Is there a gap in a qubit chain with the moves 001 ↔ 101, 010 ↔ 111 and 011 ↔ 100?

Each site of an infinite chain has the states |0⟩, |1⟩, and H = Σhᵢ, where hᵢ acts on 3 consecutive sites as 3P₁ + 2P₂ + P₃ + P₄, with orthogonal projectors on
P₁: |001⟩ + |101⟩
P₂: 3|010⟩ + 2|111⟩
P₃: 2|011⟩ − 3|100⟩
P₄: |110⟩
Bound Δ, the infimum of the positive spectrum over all finite defects and domain walls between zero-energy states.

All bounds are rounded outwards (lower ones down, upper ones up). The percentage width comes from the printed bounds, as does the percentage after “at least”, which is rounded down.

Up to period 3, the repeating pattern on which no term acts is 0.

Upper bounds. H maps a finite defect in such patterns only to other shapes and positions of it, and any positive level among these is at least Δ (z is the Bloch phase per step, tried at ±1). A search of hundreds of defects for low levels gave this example:
- …000 10101111 000… reaches more than 1000 shapes. Keeping 3, 10, 40, 200, 1000 of them, always adding the narrowest neighbour (widths up to 8, 8, 8, 9, 11), and minimizing ⟨H²⟩/⟨H⟩, which ignores zero modes, gives Δ ≤ 4.26, 2.47, 1.97, 1.93, 1.92, the last at z = 1.

On 4 sites, h₁+h₂ splits the strings on which it acts into connected classes:
0001 0010 0101 0111 1001 1010 1101 1111: [[39,0,39,0,0,0,0,0], [0,75,0,24,0,39,0,0], [39,0,75,0,0,0,0,24], [0,24,0,24,−12,0,0,0], [0,0,0,−12,57,0,39,0], [0,39,0,0,0,75,0,24], [0,0,0,0,39,0,65,0], [0,0,24,0,0,24,0,32]]/26, eigenvalues 0.0280, 0.296, 0.851, 1.12, …
0011 0100 1011 1100 1110: [[47,−12,39,0,0], [−12,54,0,0,24], [39,0,47,−12,0], [0,0,−12,44,0], [0,24,0,0,42]]/26, characteristic polynomial 2197x⁵ − 19773x⁴ + 63297x³ − 85891x² + 44940x − 5202, eigenvalues 0.158, 0.923, 1.70, 2.74, …
0110 1000: [[17,−6], [−6,9]]/13, characteristic polynomial 13x² − 26x + 9, eigenvalues (13 − 2√13)/13, (13 + 2√13)/13

On 5 sites, h₁+h₂+h₃ has these classes:
the 31 strings connected to 00001: eigenvalues 0.211, 0.391, 0.463, 0.574, …

A short certificate, checked exactly, is M = 0.4{h₁,h₂} + 0.3{h₂,h₃} + 0.25{h₃,h₄} + 0.05{h₄,h₅} + 0.6{h₁,h₃} + 0.25{h₂,h₄} + 0.15{h₃,h₅} + 0.6{h₁,h₄} + 0.4{h₂,h₅} + {h₁,h₅} + ΣᵢΣ_P aᵢ(P) g(P) Pᵢ ≥ 0, where h = Σg(P) P:
projector | g | a₁, a₂, a₃, a₄, a₅ | g − Σa
P₁ | 3 | 0.08, 0.6, 1.05, 0.5, 0.2 | 0.57
P₂ | 2 | 0, 0.27, 0.7, 0.2, 0.26 | 0.57
P₃ | 1 | 0.24, −0.1, 0.15, 0.05, 0.09 | 0.57
P₄ | 1 | −0.35, 0.5, 0.3, 0.05, −0.07 | 0.57
The anticommutators have total weight 1 at each distance up to 4, as in H², and farther terms commute and have products ≥ 0. So the translates of M add up to at most H² − 0.57H, and Δ ≥ 0.57.

Lower bounds. Let εₘ be the least nonzero level of m consecutive terms with open ends. Terms more than 2 apart commute, so their products are ≥ 0, and ‖h‖ ≤ 3. Squaring the block and adding its translates, as Knabe did, then gives Δ ≥ (mεₘ − 2² × 3)/(m − 2), which no length below makes positive. More flexibly, a semidefinite program makes Σᵢⱼhᵢhⱼ/(m − |i − j|) − γΣhᵢ/m + Y⊗1 − 1⊗Y ≥ 0 on the block, where Y acts on the excited states of m − 1 terms, within each class of strings that they connect. Over all translates Y cancels and only distant products are missing, so H² ≥ γH and Δ ≥ γ.
m | largest matrix | εₘ ≥ | in the class of | unknowns in Y | γ | seconds
3 | 31 | 0.2114 | 00001 | 54 | 0.128 | 0.02
4 | 63 | 0.4596 | 000001 | 496 | 1.05 | 0.1
5 | 127 | 0.5387 | 0000001 | 2016 | 1.51 | 3
6 | 255 | 0.5393 | 00000001 | 8128 | 1.71 | 90

What mattered at m = 4. Each version of that inequality is limited by a worst block state (uncertified), whose products at distance 0, 1, … add up to about the best γ, in units of its energy. With Y = 0 it has 10, 35, 18, 37% of its energy on successive terms, whereas Y forces equal shares.
version | % of its energy in the leading parts of h | products by distance | γ
Y = 0 | P₁: 61, P₂: 27, P₃: 9, P₄: 3 | 2.487, −0.795, −2.603, 0.129 | none
no products beyond distance 2 | P₄: 36, P₃: 25, P₁: 20, P₂: 19 | 1.585, −0.099, −0.905 | 0.581
full | P₄: 35, P₃: 27, P₁: 20, P₂: 18 | 1.581, 0.022, −0.834, 0.285 | 1.05

So 1.71 ≤ Δ ≤ 1.92, a width of 11% of the upper bound. The level ε₆ ≤ 0.5394, with 70, 19, 10, 1, <1, ≈0% of its energy on successive terms, lies at least 68% below Δ: the ends put it inside the bulk gap.